Blume–Capel model on the Shastry–Sutherland lattice, with J₁, J₂, J₃, J₄, h and D

The infinite Shastry–Sutherland lattice has sites (1,−2), (−2,−1), (2,1), (−1,2), repeated with periods (6,0) and (0,6), with metric R² = x² + y². Each site has a spin S = 0 or ±1, and H = Σ J SᵢSⱼ + Σ D Sᵢ² − Σ h Sᵢ, counting each pair once, with couplings labelled by symmetry class.

class | R² | example | pairs per site
1 | 8 | (4,−1) to (2,1) | 1/2
2 | 10 | (2,1) to (−1,2) | 2
3 | 20 | (−2,−1) to (2,1) | 1
4 | 32 | (1,−2) to (5,2) | 1/2

Bound the ground-state energy per site, E₀, for (J₁, J₂, J₃, J₄, h, D) = (−5, 1, 2, 1, 1, 1), (10, 2, 1, −4, 3, 4), (−8, 1, 3, 2, 6, 3) and (20, 15, 14, −20, 86, 24).

With spatial averages M = ⟨S⟩, Q = ⟨S²⟩ and C = ⟨SᵢSⱼ⟩, the energy per site is E = (1/2)J₁C₁ + 2J₂C₂ + J₃C₃ + (1/2)J₄C₄ − hM + DQ. An inequality that holds in every state of a small cluster can be averaged over all the cluster's symmetry images. That makes it a linear constraint on these moments in any configuration, periodic or not. Below, a, b, c, … are the values on a cluster's sites, in order, and brackets give the classes of their pairs. Each step adds a constraint that the last optimum violates, and minimizes E again. The steps were picked from a wider search, with the final certificate known.

For (−5, 1, 2, 1, 1, 1), E = −M + Q − (5/2)C₁ + 2C₂ + 2C₃ + (1/2)C₄. Term by term, E ≥ −8 at the moments (M, Q, C₁, C₂, C₃, C₄) = (1, 0, 1, −1, −1, −1).
On the site a (2,1), the integer N = a has ⟨N⟩ = M and ⟨N²⟩ = Q, so N(N−1) ≥ 0 gives L₁ = −M + Q ≥ 0. It was −1 at the last optimum; now linear programming gives E ≥ −7 at (1, 1, 1, −1, −1, −1).
On (−2,−1), (2,1) [in class 3], (a+b)(a+b−1) ≥ 0 gives L₂ = −M + Q + C₃ ≥ 0. It was −1; now E ≥ −6 at (0, 1, 1, −1, −1, −1).
On the right triangle a (1,−2), b (2,1), c (−1,2) [ab, bc in class 2; ac in 3], (2a+b+2c)(2a+b+2c−1) ≥ 0 gives L₃ = −5M + 9Q + 8C₂ + 8C₃ ≥ 0. It was −7; now E ≥ −9/2 at (−1, 1, 1, −1, −3/4, −1).
On (1,−2), (2,1), (5,2) [ab, bc in 2; ac in 4], (2a+b+2c)(2a+b+2c+1) ≥ 0 gives L₄ = 5M + 9Q + 8C₂ + 8C₄ ≥ 0. It was −12; now E ≥ −17/4 at (0, 1, 1, −1/8, −1, −1).
On the sites of L₃, (3a+b+3c)(3a+b+3c−1) ≥ 0 gives L₅ = −7M + 19Q + 12C₂ + 18C₃ ≥ 0. It was −1/2; now E ≥ −271/64 at (1/16, 1, 1, −21/128, −59/64, −1).
On the sites of L₄, (2a+b+2c)(2a+b+2c−1) ≥ 0 gives L₆ = −5M + 9Q + 8C₂ + 8C₄ ≥ 0. It was −5/8; now E ≥ −101/24 at (0, 1, 1, −5/24, −11/12, −11/12).
On the square a (1,−2), b (−2,−1), c (2,1), d (−1,2) [ab, ac, bd, cd in 2; ad, bc in 3], N = a+b+c+d has ⟨N⟩ = 4M and ⟨N²⟩ = 4Q + 8C₂ + 4C₃, so N(N−1) ≥ 0 gives L₇ = −M + Q + 2C₂ + C₃ ≥ 0. It was −1/3; now E ≥ −4 at (0, 1, 1, 0, −1, −1).
On a (1,−2), b (−1,2), c (5,2), d (1,4) [bd in 1; ab, cd in 3; ac in 4], ab + ac − bd + cd ≥ −2 in all 3⁴ states, so L₈ = 2 − C₁ + 2C₃ + C₄ ≥ 0. It was −2; now E ≥ −3 at (17/21, 1, 1, 0, −4/21, −13/21).
The certificate is E + 3 = L₇ + (1/2)L₈ + 2(1 − C₁), in which no term is negative. From above, a search of periodic cells suggests S = −1 where x + y ≡ 1 mod 4; otherwise S = +1 (8-site cell). Per cell SᵢSⱼ sums to 4 over 4, 0 over 16, −8 over 8 and 4 over 4 pairs, and the moments are (0, 1, 1, 0, −1, 1), so E₀ = −3.
Relative to the ordering energy (a uniformly random configuration’s energy minus this one’s), 2/3 + 3 = 11/3, the gap went 136%, 109%, 82%, 41%, 34%, 34%, 33%, 27%, 0, and dropping one constraint reopens it to 25% (L₇) or 27% (L₈). The simpler choice of S = −1 where x ≡ 1 mod 2; otherwise S = +1 (4-site cell) has moments (0, 1, 1, −1, 1, 1), so the certificate's nonzero term is L₈ = 4, and it lies (1/2)·4 = 2 above the lower bound.

For (10, 2, 1, −4, 3, 4), E = −3M + 4Q + 5C₁ + 4C₂ + C₃ − 2C₄. With L₁ to L₈, E ≥ −8 at (0, 0, −1, −1/2, 1, 1).
On (4,−1), (2,1) [in class 1], (a+b)(a+b−1) ≥ 0 gives L₉ = −M + Q + C₁ ≥ 0. It was −1; now E ≥ −93/14 at (−9/14, 5/14, −1, −1, 1, 1).
On (1,−2), (5,2) [in class 4], (a−b)(a−b−1) ≥ 0 gives L₁₀ = Q − C₄ ≥ 0. It was −9/14; now E ≥ −6 at (0, 1, −1, −1, 1, 1).
On (2,1), (−1,2), (1,4) [bc in 1; ab, ac in 2], ab + ac + bc ≥ −1 in all 3³ states, so L₁₁ = 1 + C₁ + 2C₂ ≥ 0. It was −2; now E ≥ −4 at (0, 1, −1, 0, −1, 1).
On the sites of L₈, a² + c² + ab − 2ac + bd + cd ≥ −1 in all 3⁴ states, so L₁₂ = 1 + 2Q + C₁ + 2C₃ − 2C₄ ≥ 0. It was −2; now E ≥ −16/5 at (2/5, 1, −3/5, −1/5, −1/5, 1).
On the sites of L₉, −a − b + ab ≥ −1 in all 3² states, so L₁₃ = 1 − 2M + C₁ ≥ 0. It was −2/5; now E ≥ −3 at (1/5, 4/5, −3/5, −1/5, −1/5, 4/5).
The certificate is E + 3 = 2L₉ + L₁₀ + 2L₁₁ + (1/2)L₁₂ + (1/2)L₁₃. Take S = −1 where y ≡ 0, 1 mod 4; otherwise S = +1 (8-site cell). Per cell SᵢSⱼ sums to −4 over 4, 0 over 16, 0 over 8 and 4 over 4 pairs, and the moments are (0, 1, −1, 0, 0, 1), so E₀ = −3.
Relative to the ordering energy, 8/3 + 3 = 17/3, the gap went 88%, 64%, 53%, 18%, 3.5%, 0, and dropping one constraint reopens it to 35% (L₉), 7.1% (L₁₀), 53% (L₁₁), 18% (L₁₂) or 3.5% (L₁₃). The simpler choice of S = −1 where y ≡ 2 mod 3; otherwise S = +1 (4-site cell) has moments (0, 1, −1, 0, −1, −1), so the certificate's nonzero terms are L₁₀ = 2 and L₁₂ = 2, and it lies 2 + (1/2)·2 = 3 above the lower bound.

For (−8, 1, 3, 2, 6, 3), E = −6M + 3Q − 4C₁ + 2C₂ + 3C₃ + C₄. With L₁ to L₁₃, E ≥ −15/2 at (1, 1, 1, 0, 0, −1/2).
On the sites of L₁₀, (a+b)(a+b−1) ≥ 0 gives L₁₄ = −M + Q + C₄ ≥ 0. It was −1/2; now E ≥ −7 at (1, 1, 1, 0, 0, 0).
On the sites of L₁₀, −a − b + ab ≥ −1 in all 3² states, so L₁₅ = 1 − 2M + C₄ ≥ 0. It was −1; now E ≥ −6 at (1, 1, 1, 0, 0, 1).
On the sites of L₂, −a − b + ab ≥ −1 in all 3² states, so L₁₆ = 1 − 2M + C₃ ≥ 0. It was −1; now E ≥ −11/2 at (1/2, 1/2, 1, 0, 0, 0).
On the sites of L₉, (a−b)(a−b−1) ≥ 0 gives L₁₇ = Q − C₁ ≥ 0. It was −1/2; now E ≥ −14/3 at (1/3, 1, 1, −1/6, −1/3, −1/3).
On a (1,−2), b (2,1), c (−1,2), d (5,2), e (1,4), add these lines, whose means follow the arrows:
  −(c + e) − 2(a + b + d) → −8M
  −2ce → −2C₁
  2(ab + bd) + bc + be → 6C₂
  2(ac + de) → 4C₃
  2ad → 2C₄
Over 3⁵ states the least sum is −6, so L₁₈ = 3 − 4M − C₁ + 3C₂ + 2C₃ + C₄ ≥ 0. It was −5/6; now E ≥ −37/9 at (1/3, 1, 1, 1/9, −1/3, −1/3).
The certificate is E + 37/9 = (1/9)L₈ + (2/9)L₁₅ + (13/9)L₁₆ + 3L₁₇ + (2/3)L₁₈ + (2/9)(1 − C₁). Take S = −1 at (−2,−7), (−4,−5), (−1,−4), (1,−2), (4,−1), (2,1), (−7,2), (−5,4), (10,5), (8,7), (5,8), (7,10); otherwise S = +1, with periods (18,0), (0,18) (36-site cell). Per cell SᵢSⱼ sums to 18 over 18, 8 over 72, −12 over 36 and −6 over 18 pairs, which matches the optimum, so E₀ = −37/9.
Relative to the ordering energy, 2 + 37/9 = 55/9, the gap went 55%, 47%, 31%, 23%, 9.1%, 0, and dropping one constraint reopens it to 3.6% (L₈), 1.5% (L₁₅), 20% (L₁₆), 23% (L₁₇) or 9.1% (L₁₈). For general couplings the multipliers are (6J₃ + 3J₄ − 4J₂ − 3h)/18 on L₈, (6J₄ + 3h − 8J₂ − 6J₃)/18 on L₁₅, (3J₃ + 3h − 8J₂ − 3J₄)/9 on L₁₆, D on L₁₇, 2J₂/3 on L₁₈ and (3h − 9J₁ − 8J₂ − 6J₃ − 3J₄ − 18D)/18 on (1 − C₁). Varying h alone, the proof holds for 14/3 ≤ h ≤ 20/3.

For (20, 15, 14, −20, 86, 24), E = −86M + 24Q + 10C₁ + 30C₂ + 14C₃ − 10C₄. With L₁ to L₁₈, E ≥ −58 at (1, 1, 1, −1/3, 1, 1).
On (2,1), (−1,2) [in class 2], −a − b + ab ≥ −1 in all 3² states, so L₁₉ = 1 − 2M + C₂ ≥ 0. It was −4/3; now E ≥ −36 at (1/2, 1/2, 0, 0, 0, 1/2).
On the sites of L₁₈, add:
  −2(a + d) − 8(b + c + e) → −28M
  2(b² + c² + e²) + a² + d² → 8Q
  4ce → 4C₁
  4(bc + be) + ab + bd → 10C₂
  2(ac + de) → 4C₃
  −2ad → −2C₄
Over 3⁵ states the least sum is −8, so L₂₀ = 4 − 14M + 4Q + 2C₁ + 5C₂ + 2C₃ − C₄ ≥ 0. It was −3/2; now E ≥ −146/5 at (2/5, 1, 0, −1/5, −1/5, 1).
On a (1,−2), b (−2,−1), c (4,−1), d (2,1), e (−1,2), f (5,2), g (1,4), k (4,5), add:
  −5(a + b + e + f + g + k) − 7c − 8d → −45M
  5(a² + f²) + 2d² + b² + c² + e² + g² + k² → 17Q
  2(cd + eg) → 4C₁
  2(ab + ac + ad + be + cf + de + df + dg + fk + gk) → 20C₂
  4(ae + fg) + 2(bd + dk) → 12C₃
  −8af → −8C₄
  2(bc + ck) − 2(ag + ef) → 0, in a further class 6, with R² = 36
Over 3⁸ states the least sum is −12, so L₂₁ = 12 − 45M + 17Q + 4C₁ + 20C₂ + 12C₃ − 8C₄ ≥ 0. It was −17/5; now E ≥ −86/3 at (3/5, 13/15, 1/5, 1/5, 1/5, 13/15).
On a cluster of 7 sites, optimized weights (not listed), checked on all 3⁷ states, give L₂₂ = 26 − 82M + 20Q + 6C₁ + 31C₂ + 15C₃ − 6C₄ ≥ 0. It was −2/3; now E ≥ −366/13 at (7/13, 11/13, 1/13, 1/13, 3/13, 11/13).
The certificate is E + 366/13 = (158/39)L₁₀ + (10/3)L₁₃ + (20/39)L₁₉ + (12/13)L₂₀ + (2/39)L₂₁ + (10/13)L₂₂. Take S = −1 at (4,−7), (−1,−4), (7,−2), (2,1), (−7,2), (−2,5), (8,7), (−5,10); otherwise S = +1, with periods (18,0), (0,18) (36-site cell). Per cell SᵢSⱼ sums to 2 over 18, 8 over 72, 4 over 36 and 18 over 18 pairs, and the moments are (5/9, 1, 1/9, 1/9, 1/9, 1), so −366/13 ≤ E₀ ≤ −250/9. The gap, (12/13)·(2/9) + (10/13)·(2/9) = 44/117, comes from L₂₀ = 2/9 and L₂₂ = 2/9. The search did not close it.
Relative to the ordering energy, 16 + 250/9 = 394/9, the gap went 69%, 19%, 3.2%, 2.0%, 0.86%, and dropping one constraint widens it to 3.6% (L₁₀), 2.3% (L₁₃), 1.0% (L₁₉), 1.8% (L₂₀), 1.1% (L₂₁) or 2.0% (L₂₂). The simpler choice of S = 0 where y ≡ 1, 5 mod 9; otherwise S = +1 (12-site cell) has moments (2/3, 2/3, 1/3, 1/3, 1/2, 2/3), so the certificate's nonzero terms are L₂₁ = 2 and L₂₂ = 1/2, and it lies (2/39)·2 + (10/13)·(1/2) = 19/39 above the lower bound.

The searches whose results were kept took 2 s.